A Robin wall in a quartic potential

(a) A particle on x > 0, with ψ′(0) = (1/2)ψ(0), has H = −d²/dx² + V with V = x⁴ + x²/4 − 2x (ħ²/2m = 1). Enclose its lowest energy E₀.
(b) A particle on x > 0, with ψ′(0) = (3/2)ψ(0), has H = −d²/dx² + V with V = x⁴ + x²/4 − 2x (ħ²/2m = 1). Enclose its lowest energy E₀.

Bounds are rounded outwards (lower ones down, upper ones up). Gaps and percentages come from the rounded numbers as printed.

(a) The energy is ∫(ψ′² + Vψ²) + (1/2)ψ(0)². Completing the square with any W gives ∫((ψ′ + Wψ)² + Uψ²), with U = V + W′ − W², plus a boundary term. The boundary term is (W(0) + 1/2)ψ(0)², so W(0) = −1/2 gives E₀ ≥ inf U.

With W = ax − 1/2, inf U is largest near a = 1.18. For W = x − 1/2, U = x⁴ + x²/4 − 2x + 1 − (x² − x + 1/4), and
  U + 1/8 = x⁴ − 3x²/4 − x + 7/8 = (x² − 2/3)² + (7/12)(x − 6/7)² + 1/504 ≥ 0
so E₀ ≥ −1/8 = −0.125.

With W = −1/2 + ax + bx², inf U is largest near a = 0.747 and b = 0.678. For W = −1/2 + 3x/4 + 2x²/3, U = x⁴ + x²/4 − 2x + 4x/3 + 3/4 − (4x⁴/9 + x³ − 5x²/48 − 3x/4 + 1/4), and
  U − 47/96 = 5x⁴/9 − x³ + 17x²/48 + x/12 + 1/96 = (x − 1)²(5x²/9 + x/9 + 1/144) + (1/72)(x − 1/2)² ≥ 0
so E₀ ≥ 47/96 > 0.489.

Upper bound. In this form of the energy a trial state needs no condition at 0. Take ψ = (1 + 3x)φ with φ = e^(−2x), so that ψ′/φ = 1 − 6x. Averaging over the normalized φ², ⟨xⁿ⁺¹⟩/⟨xⁿ⟩ = (n + 1)/4, so ⟨x⟩ = 1/4, ⟨x²⟩ = 1/8, ⟨x³⟩ = 3/32, ⟨x⁴⟩ = 3/32, ⟨x⁵⟩ = 15/128 and ⟨x⁶⟩ = 45/256. Then
  norm = ⟨9x² + 6x + 1⟩ = 9/8 + 3/2 + 1 = 29/8
  kinetic = ⟨36x² − 12x + 1⟩ = 9/2 − 3 + 1 = 5/2
  potential = ⟨9x⁶ + 6x⁵ + 13x⁴/4 − 33x³/2 − 47x²/4 − 2x⟩ = 405/256 + 45/64 + 39/128 − 99/64 − 47/32 − 1/2 = −237/256
Also ψ(0)²/∫φ² = 4, so E₀ ≤ (5/2 − 237/256 + 2)/(29/8) = 915/928 < 0.986.

Take ψ = (1 + 3x + 10x²)φ with φ = e^(−3x), so that ψ′/φ = 11x − 30x². Averaging over the normalized φ², ⟨xⁿ⁺¹⟩/⟨xⁿ⟩ = (n + 1)/6, so ⟨x⟩ = 1/6, ⟨x²⟩ = 1/18, ⟨x³⟩ = 1/36, ⟨x⁴⟩ = 1/54, ⟨x⁵⟩ = 5/324, ⟨x⁶⟩ = 5/324, ⟨x⁷⟩ = 35/1944 and ⟨x⁸⟩ = 35/1458. Then
  norm = ⟨100x⁴ + 60x³ + 29x² + 6x + 1⟩ = 50/27 + 5/3 + 29/18 + 1 + 1 = 385/54
  kinetic = ⟨900x⁴ − 660x³ + 121x²⟩ = 50/3 − 55/3 + 121/18 = 91/18
  potential = ⟨100x⁸ + 60x⁷ + 54x⁶ − 179x⁵ − 447x⁴/4 − 113x³/2 − 47x²/4 − 2x⟩ = 1750/729 + 175/162 + 5/6 − 895/324 − 149/72 − 113/72 − 47/72 − 1/3 = −17923/5832
Also ψ(0)²/∫φ² = 6, so E₀ ≤ (91/18 − 17923/5832 + 3)/(385/54) = 4151/5940 < 0.699.

So 0.489 ≤ E₀ ≤ 0.699, a gap of 13% of the zero-point energy (1.59). Numerically (uncertified) E₀ ≈ 0.5478. On the same scale the lower bounds −0.125 and 0.489 miss it by 42% and 3.7%, and the upper bounds 0.986 and 0.699 by 28% and 9.5%.

(b) The energy is ∫(ψ′² + Vψ²) + (3/2)ψ(0)². The boundary term is (W(0) + 3/2)ψ(0)², so W(0) = −3/2 gives E₀ ≥ inf U.

With W = ax − 3/2, inf U is largest near a = 2.46. For W = 7x/3 − 3/2, U = x⁴ + x²/4 − 2x + 7/3 − (49x²/9 − 7x + 9/4), and
  U − 1/12 = x⁴ − 187x²/36 + 5x = x²(x − 3/2)² + 3x(x − 67/54)² + 371x/972 ≥ 0
so E₀ ≥ 1/12 > 0.08.

With W = −3/2 + ax + bx², inf U is largest near a = 2.69 and b = −0.459. For W = −3/2 + 8x/3 − x²/3, U = x⁴ + x²/4 − 2x + 8/3 − 2x/3 − (x⁴/9 − 16x³/9 + 73x²/9 − 8x + 9/4), and
  U − 487/1500 = (x − 6/5)²(8x²/9 + 176x/45 + 1/300) + (109/450)(x − 3/5)² ≥ 0
so E₀ ≥ 487/1500 > 0.32.

Upper bound. Take ψ = (1 + 5x)φ with φ = e^(−2x), so that ψ′/φ = 3 − 10x. Averaging over the normalized φ², ⟨xⁿ⁺¹⟩/⟨xⁿ⟩ = (n + 1)/4, so ⟨x⟩ = 1/4, ⟨x²⟩ = 1/8, ⟨x³⟩ = 3/32, ⟨x⁴⟩ = 3/32, ⟨x⁵⟩ = 15/128 and ⟨x⁶⟩ = 45/256. Then
  norm = ⟨25x² + 10x + 1⟩ = 25/8 + 5/2 + 1 = 53/8
  kinetic = ⟨100x² − 60x + 9⟩ = 25/2 − 15 + 9 = 13/2
  potential = ⟨25x⁶ + 10x⁵ + 29x⁴/4 − 95x³/2 − 79x²/4 − 2x⟩ = 1125/256 + 75/64 + 87/128 − 285/64 − 79/32 − 1/2 = −301/256
Also ψ(0)²/∫φ² = 4, so E₀ ≤ (13/2 − 301/256 + 6)/(53/8) = 2899/1696 < 1.71.

Take ψ = (1 + 3x + 16x²)φ with φ = e^(−3x), so that ψ′/φ = 23x − 48x². Averaging over the normalized φ², ⟨xⁿ⁺¹⟩/⟨xⁿ⟩ = (n + 1)/6, so ⟨x⟩ = 1/6, ⟨x²⟩ = 1/18, ⟨x³⟩ = 1/36, ⟨x⁴⟩ = 1/54, ⟨x⁵⟩ = 5/324, ⟨x⁶⟩ = 5/324, ⟨x⁷⟩ = 35/1944 and ⟨x⁸⟩ = 35/1458. Then
  norm = ⟨256x⁴ + 96x³ + 41x² + 6x + 1⟩ = 128/27 + 8/3 + 41/18 + 1 + 1 = 631/54
  kinetic = ⟨2304x⁴ − 2208x³ + 529x²⟩ = 128/3 − 184/3 + 529/18 = 193/18
  potential = ⟨256x⁸ + 96x⁷ + 105x⁶ − 482x⁵ − 723x⁴/4 − 161x³/2 − 47x²/4 − 2x⟩ = 4480/729 + 140/81 + 175/108 − 1205/162 − 241/72 − 161/72 − 47/72 − 1/3 = −26323/5832
Also ψ(0)²/∫φ² = 6, so E₀ ≤ (193/18 − 26323/5832 + 9)/(631/54) = 88697/68148 < 1.31.

So 0.32 ≤ E₀ ≤ 1.31, a gap of 47% of the zero-point energy (2.11). Numerically (uncertified) E₀ ≈ 1.069. On the same scale the lower bounds 0.08 and 0.32 miss it by 47% and 35%, and the upper bounds 1.71 and 1.31 by 30% and 11%.